Young-diagram inequalities for an SU(3) strip with three sites, two triangles and one pendant site per cell

For each n ∈ ℤ, the sites aₙ, bₙ and cₙ have three states (colours), P swaps two sites, and

H = Σₙ [P(aₙ, bₙ) − P(aₙ, aₙ₊₁) + P(aₙ, bₙ₊₁) + P(bₙ, aₙ₊₁) + P(bₙ, cₙ)].

Bound the ground-state energy per cell, e, in exact rationals.

Bounds are rounded outwards (lower ones down, upper ones up). The gap and percentages come from the printed bounds, and the one after “at most” is rounded up.

Averaged over n, let x = ⟨P(aₙ, bₙ)⟩, y = ⟨P(aₙ, aₙ₊₁)⟩, z = ⟨P(aₙ, bₙ₊₁) + P(bₙ, aₙ₊₁)⟩/2 and u = ⟨P(bₙ, cₙ)⟩, so that e = x − y + 2z + u. A block here is two groups of sites, with one coupling inside each and one between them. The sum P(A) of all swaps in a group equals Σ(column − row) over the boxes of its Young diagram, which has at most three rows and is written by row lengths. The swaps across are P(A; B) = P(A ∪ B) − P(A) − P(B), and α⊗β → γ gives the diagrams of A, B and A ∪ B. A block's lowest level, averaged over its images under the lattice's symmetries, is a linear inequality on the means, and a linear program combines these.

Single bonds give x ≥ −1, y ≤ 1, z ≥ −1 and u ≥ −1, so e ≥ −1 − 1 − 2 − 1 = −5.

Blocks of three sites:
- 2P(a₁, a₂; b₁) − P(a₁, a₂) is least for [11]⊗[1] → [111], at 2(−3 + 1) − (−1) = −3, tied with [2]⊗[1] → [21], so 2x − y + 2z ≥ −3 (the last optimum had −5).
Then e = (1/2)(2x − y + 2z) − (1/2)y + z + u ≥ −3/2 − 1/2 − 1 − 1 = −4. An optimal point is x = 0, y = 1, z = −1, u = −1.

Blocks of four sites:
- P(a₁, c₂, a₃; b₂) is least for [21]⊗[1] → [211], at −2 − 0 = −2, so 2z + u ≥ −2 (was −3).
Then e = (1/2)(2x − y + 2z) − (1/2)y + (1/2)(2z + u) + (1/2)u ≥ −3/2 − 1/2 − 1 − 1/2 = −7/2 = −3.5. An optimal point is x = −1/2, y = 1, z = −1/2, u = −1.

Blocks of five sites:
- P(a₁, a₂, c₂, a₃; b₂) is least for [22]⊗[1] → [221], at −2 − 0 = −2, tied with [31]⊗[1] → [311], so x + 2z + u ≥ −2 (was −5/2).
Then e = (x + 2z + u) − y ≥ −2 − 1 = −3. An optimal point is x = −1, y = 1, z = 0, u = −1. Such blocks of six gain nothing in x, y, z and u alone.

All two-group blocks of up to six among nine consecutive sites (ordered a₁, b₁, c₁, a₂, …), with 18 unknowns, stay at −3.

From above, take products of antisymmetrized blocks. A swap is −1 inside one, and between blocks its mean is the chance of equal colours. Periods of 1, 2, 3 and 4 cells were searched.
- Single sites, repeated every cell: give colour 1 to a₁, c₁ and colour 2 to b₁. Then x = 0, y = 1, z = 0 and u = 0, so e ≤ −1.
- Pairs, repeated every cell: antisymmetrize b₁c₁ in colours {1, 2}; give colour 3 to a₁. Then x = 0, y = 1, z = 0 and u = −1, so e ≤ −2.
- Up to three sites: nothing lower was found.

Numerically, weighted clusters of 9 sites certify e ≥ −3.00001 (3 s for the best cluster tried), and a matrix-product state of bond dimension 32 certifies e ≤ −2.765 (4 s). The gap between the rational bounds −3 and −2 is 1.00, about 27% of the best upper bound's depth below the infinite-temperature energy of 1. By the numerical bounds, the rational lower bound's own error is at most 24% of that gap.

The matrix-product state has x = −0.408, y = 0.898, z = −0.235 and u = −0.990 (uncertified).